Moment hierarchy for the spin-1/2 XXZ model on the staggered dimer square lattice, J = (1, 0.8, 0.5), Δ = 0.5

Spins 1/2 with Pauli matrices X, Y, Z sit on the infinite staggered dimer square lattice. Its 2D cell has two sites (A1, A2), and A2(−1,1) is A2 shifted by (−1,1) cells. Each cell's four bonds form three symmetry classes:
class 1, J₁ = 1: A1–A2 (making dimers)
class 2, J₂ = 0.8: A1–A2(−1,1) (making dimers)
class 3, J₃ = 0.5: A1–A2(−1,0), A1–A2(0,1) (making chains)
H = Σ J (XᵢXⱼ + YᵢYⱼ + Δ ZᵢZⱼ) counts each bond once, with Δ = 0.5. Bound the ground-state energy per site, e.

Bounds and proved ranges are rounded outwards (lower ends down, upper ends up). Gaps and percentages come from the printed numbers.

Let t₁, t₂, t₃ be the means of ⟨XX + YY⟩ over each class and z₁, z₂, z₃ those of ⟨ZZ⟩ over each class. Then e = 0.5 t₁ + 0.4 t₂ + 0.5 t₃ + 0.25 z₁ + 0.2 z₂ + 0.25 z₃. Averaged over spin rotations about z, a bond has ⟨XX⟩ = ⟨YY⟩ = t/2. One bond splits into blocks with ZZ = −1 and 1, with levels −2.5, 1.5, 0.5 in class 1; −2, 1.2, 0.4 in class 2; −1.25, 0.75, 0.25 in class 3. Term by term, e ≥ −(1/2) × 2.5 − (1/2) × 2 − 1.25 = −3.5000.

Any state bounds e from above. These repeat a unit along the given cell vectors, perhaps with commuting or disjoint gates on top, so that interval arithmetic can evaluate them on the infinite lattice.
optimized unit | repeated by | e ≤
two unentangled spins | (1,0) (0,1) | −1.4 + 10⁻⁶
two spins with 4 commuting gates exp(−iθSᶻSᶻ), one a bond, in local axes | (1,0) (0,1) | −1.6726
one 16-site cluster | (3,−2) (1,2) | −1.6450
one 14-site cluster joined by two 4-site and two 3-site gates | (3,−4) (1,1) | −1.6956

The matrix ⟨P†Q⟩ over any list of operators is positive semidefinite in every state. A ground state averaged over symmetries keeps its energy, so entries can be equated under translations and 4 point operations, and many vanish or coincide by spin symmetries and time reversal. Optimizing over the remaining entries, or moments, is a semidefinite program, whose dual certificate is verified in interval arithmetic. The list is centred on A1, with 1 included, and reach is the sum of an operator's sites' distances from the centre, in bonds. For example, with A1, A2, A2(−1,1), A2(−1,0) as sites 0 to 3, the matrix's real part includes
P \ Q | X₀ | X₁ | X₂ | iZ₀Y₂ | iZ₀Y₃
X₀ | 1 | (1/2)t₁ | (1/2)t₂ | (1/2)t₂ | (1/2)t₃
X₁ | (1/2)t₁ | 1 | ⟨X₁X₂⟩ | 0 | 0
X₂ | (1/2)t₂ | ⟨X₁X₂⟩ | 1 | −z₂ | 0
iZ₀Y₂ | (1/2)t₂ | 0 | −z₂ | 1 | ⟨Y₂Y₃⟩
iZ₀Y₃ | (1/2)t₃ | 0 | 0 | ⟨Y₂Y₃⟩ | 1

rung | operators added (how many) | moments | e ≥ | relative gap to −1.6956 | seconds
1 | X, Y, Z to reach 1 (15); H's own bond strings to reach 1 (12) | 12 | −1.9940 | 18% | <0.1
2 | X, Y, Z to reach 3 (75); H's own bond strings to reach 3 (48) | 198 | −1.9940 | 18% | <0.1
3 | other Pauli strings on bonds to reach 3 (96) | 343 | −1.8104 | 6.8% | 0.1
4 | products of spins two steps apart to reach 2 (126) | 883 | −1.7898 | 5.6% | 0.5
5 | three-spin products to reach 2 (162) | 998 | −1.7822 | 5.1% | 0.8
6 | X, Y, Z to reach 5 (183); other Pauli strings on bonds to reach 5 (216); products of spins two steps apart to reach 4 (414); three-spin products to reach 4 (594) | 6855 | −1.7505 | 3.2% | 70
Three-spin products live on connected triples.

Starting from rung 5's −1.7822, each group of operators is either dropped or extended by one shell, and the extensions' gains were used to choose rung 6:
operators | e ≥ if dropped | next reach (how many) | moments | e ≥ if extended
X, Y, Z | −1.8174 | 4 (123) | 1590 | −1.7748
H's own bond strings | −1.7828 | 5 (108) | 1508 | −1.7815
other Pauli strings on bonds | −1.8059 | 5 (216) | 1604 | −1.7712
products of spins two steps apart | −1.7971 | 4 (414) | 2924 | −1.7734
three-spin products | −1.7898 | 3 (486) | 1405 | −1.7756
Dropping X, Y, Z costs most, 0.0352 or 41% of that rung's gap. Of the extensions that were run, that of other Pauli strings on bonds gains most, 0.011 or 13% of that rung's gap.

Rung 6 raises the −3.5000 found by hand to −1.7505, with a separate certificate that isn't printed. So −1.7505 ≤ e ≤ −1.6956, which is 0.2956 to 0.3505 below the unentangled state's −1.4. Quantum Monte Carlo on 968 sites at temperature 1/10 gives an uncertified −1.7151 ± 0.0007, 64% of the way from the lower bound to the upper. Minimizing and maximizing a mean under rung 5 and e ≤ −1.6956 bounds it too.
symmetry-averaged mean | rung 6, uncertified | best trial state | proved range
t₁ | −1.289 | −1.274 | −1.657 to −0.904
t₂ | −1.101 | −1.079 | −1.488 to −0.669
t₃ | −0.919 | −0.895 | not run
z₁ | −0.413 | −0.380 | not run
z₂ | −0.296 | −0.259 | not run
z₃ | −0.174 | −0.131 | −0.416 to 0.049
XX on A1–A1(1,0) (2 steps) | 0.390 | not run | 0.204 to 0.512
XX on A1–A1(1,1) (2 steps) | 0.352 | not run | −0.060 to 0.529
XX on A1–A2(1,0) (3 steps) | −0.369 | not run | −0.546 to −0.097
XX on A1–A2(−2,0) (3 steps) | −0.353 | not run | not run
XX on A1–A1(2,0) (4 steps) | 0.355 | not run | not run

At other values of Δ, rung 5 and a state with commuting gates, its repeating unit and angles chosen afresh for each row, give these bounds, beside some of the rung's uncertified means:
Δ | e ≥ | e ≤ | relative gap | z₁ | z₂ | z₃ | XX on A1–A1(1,0)
−0.1 | −1.5708 | −1.5055 | 4.3% | −0.29 | −0.21 | −0.12 | 0.48
0.1 | −1.6328 | −1.5543 | 5.1% | −0.33 | −0.24 | −0.14 | 0.45
0.3 | −1.7030 | −1.6103 | 5.8% | −0.38 | −0.27 | −0.15 | 0.43
0.7 | −1.8725 | −1.7403 | 7.6% | −0.48 | −0.35 | −0.21 | 0.36
0.9 | −1.9789 | −1.8125 | 9.2% | −0.56 | −0.43 | −0.28 | 0.30
1.3 | −2.2980 | −2.1908 | 4.9% | −0.80 | −0.71 | −0.63 | 0.12